Cutting an eight-site piece of the triangular lattice into fragments: lower bounds in the attractive Hubbard model

The sites, with one orbital each, lie on a triangular grid:

 1   2   3       4
   5   6   7   8

The 11 nearest-neighbour bonds are 1–2–3, 5–6–7–8, 1–5, 2–5, 2–6, 3–6, 3–7 and 4–8. The Hamiltonian is H = −t Σ hᵢⱼ + U Σ nᵢ↑nᵢ↓, where hᵢⱼ = Σσ (c†ᵢσ cⱼσ + h.c.) hops along a bond. Here t = −1 and U = −4, so energies are in units of |t|.

We bound E₀, the lowest energy of this finite lattice model with 10 electrons, using interacting pieces of at most six sites.

Bounds are rounded outwards (lower ones down, upper ones up). Gaps and percentages come from the printed numbers.

From above, the best determinant found gives −24.681 and a Lanczos vector of spin 0 over 3136 determinants gives E₀ ≤ −25.870, with a hopping energy of −9.54. For a lower bound, put xᵢ = nᵢ − 1 and qᵢ = xᵢ²/2. Since Σxᵢ = 2, the on-site terms equal −4Σqᵢ − 4, and any multiple μ(Σxᵢ − 2) can be subtracted. If H is cut into pieces, E₀ is at least the sum of their lowest eigenvalues, each taken over all electron numbers N and spins S (Anderson's bound).

Start with the stars (a site and its neighbours). A piece that lies inside a larger one is dropped. Each term is shared equally among those of the four pieces that contain it. Here μ = 0, which leaves a constant of −4.

piece | how many | N, S | energy ≥
h₁₂ + h₁₅ + (1/2)(h₂₃ + h₂₅ + h₂₆ + h₅₆) + (1/3)h₃₆ − 4q₁ − 2(q₂ + q₅) − (4/3)(q₃ + q₆) | 1 | 6, 0 | −7.952
(1/2)(h₂₃ + h₂₅ + h₂₆ + h₃₇ + h₅₆ + h₆₇) + (1/3)h₃₆ − 2(q₂ + q₅) − (4/3)(q₃ + q₆ + q₇) | 1 | 6, 0 | −5.975
(1/3)h₃₆ + (1/2)(h₃₇ + h₆₇ + h₇₈) − (4/3)(q₃ + q₆ + q₇) − 2q₈ | 1 | 4, 0 | −4.261
h₄₈ + (1/2)h₇₈ − 4q₄ − (4/3)q₇ − 2q₈ | 1 | 2, 0 or 4, 0 | −4.815

So E₀ ≥ −4 − 7.952 − 5.975 − 4.261 − 4.815 = −27.003. The pieces' ground states disagree: ⟨h₅₆⟩ is −0.83 in {2, 3, 5, 6, 7} but −0.29 in {1, 2, 3, 5, 6} (the trial state has −0.45), and ⟨q₇⟩ is 0.338 in {3, 6, 7, 8} but 0.461 in {4, 7, 8} (the trial state has 0.374). Moving a little of a term to the piece where it contributes the higher energy raises the sum.

The next table tunes the shares, then adds a free-electron piece that spans the whole graph (its minimum is −Σ|one-electron levels|), and then lets overlapping pieces trade terms Sᵢ·Sⱼ, xᵢxⱼ and longer hops that cancel in the sum. Each entry has its own tuned μ. A linking piece is a bond that those rings miss, with its neighbours if that makes at most six.

pieces | how many | sites in each | equal | tuned | free piece | trades | gap/hopping energy | seconds
bonds | 11 | 2 | −33.928 | −33.320 | −28.883 | −28.883 | 32% | 1.1
stars | 4 | 3–5 | −26.953 | −26.249 | −26.249 | −26.188 | 3.3% | 1.4
connected triples | 15 | 3 | −30.212 | −29.051 | −27.816 | −27.354 | 16% | 3.7
connected sets of four | 18 | 4 | −28.891 | −26.806 | −26.773 | −26.571 | 7.3% | 8.6
fused triangles (joined in pairs where they share a bond) with linking pieces | 4 | 4–5 | −27.131 | −26.745 | −26.714 | −26.572 | 7.4% | 1.7
bonds with all their neighbours | 3 | 5–6 | −26.746 | −26.053 | −26.053 | −26.012 | 1.5% | 9.1

For the bonds with all their neighbours, the three steps remove 79%, 0% and 5% of the equal shares' gap.

Here is a whole certificate on the bonds with all their neighbours, with the shares from the column “tuned” rounded. Here μ = 0.08, which leaves a constant of −3.84. A piece's slack is its mean in the trial state less its bound.

piece | copies | N, S | energy ≥ | slack
h₁₂ + h₁₅ + 0.75h₂₃ + 0.92h₂₅ + 0.78h₂₆ + 0.68h₃₆ + 0.16h₃₇ + 0.84h₅₆ + 0.33h₆₇ − 4q₁ − 3.68q₂ − 1.97q₃ − 3.96q₅ − 2.75q₆ + 0.12q₇ − 0.08(x₁ + x₂) − 0.02x₃ − 0.06(x₅ + x₆) + 0.1x₇ | 1 | 6, 0 | −11.607 | 0.050
0.25h₂₃ + 0.08h₂₅ + 0.22h₂₆ + 0.35h₃₆ + 0.53h₃₇ + 0.16h₅₆ + 0.49h₆₇ + 0.19h₇₈ − 0.32q₂ − 1.76q₃ − 0.04q₅ − 1.36q₆ − 2.23q₇ − 0.16q₈ + 0.05x₃ − 0.02x₅ + 0.02x₆ − 0.01x₇ + 0.01x₈ | 1 | 8, 0 | −4.147 | 0.086
−0.03h₃₆ + 0.31h₃₇ + h₄₈ + 0.18h₆₇ + 0.81h₇₈ − 0.27q₃ − 4q₄ + 0.11q₆ − 1.89q₇ − 3.84q₈ − 0.11x₃ − 0.08x₄ − 0.04x₆ − 0.17x₇ − 0.09x₈ | 1 | 7, 1/2 | −6.478 | 0.065

So E₀ ≥ −3.84 − 11.607 − 4.147 − 6.478 = −26.072. The slacks add up to 0.201, which is this certificate's gap up to rounding, and 43% of that lies in the piece on {2, 3, 5, 6, 7, 8}. The best entry in the table of all the cuts gives −26.012 ≤ E₀ ≤ −25.870.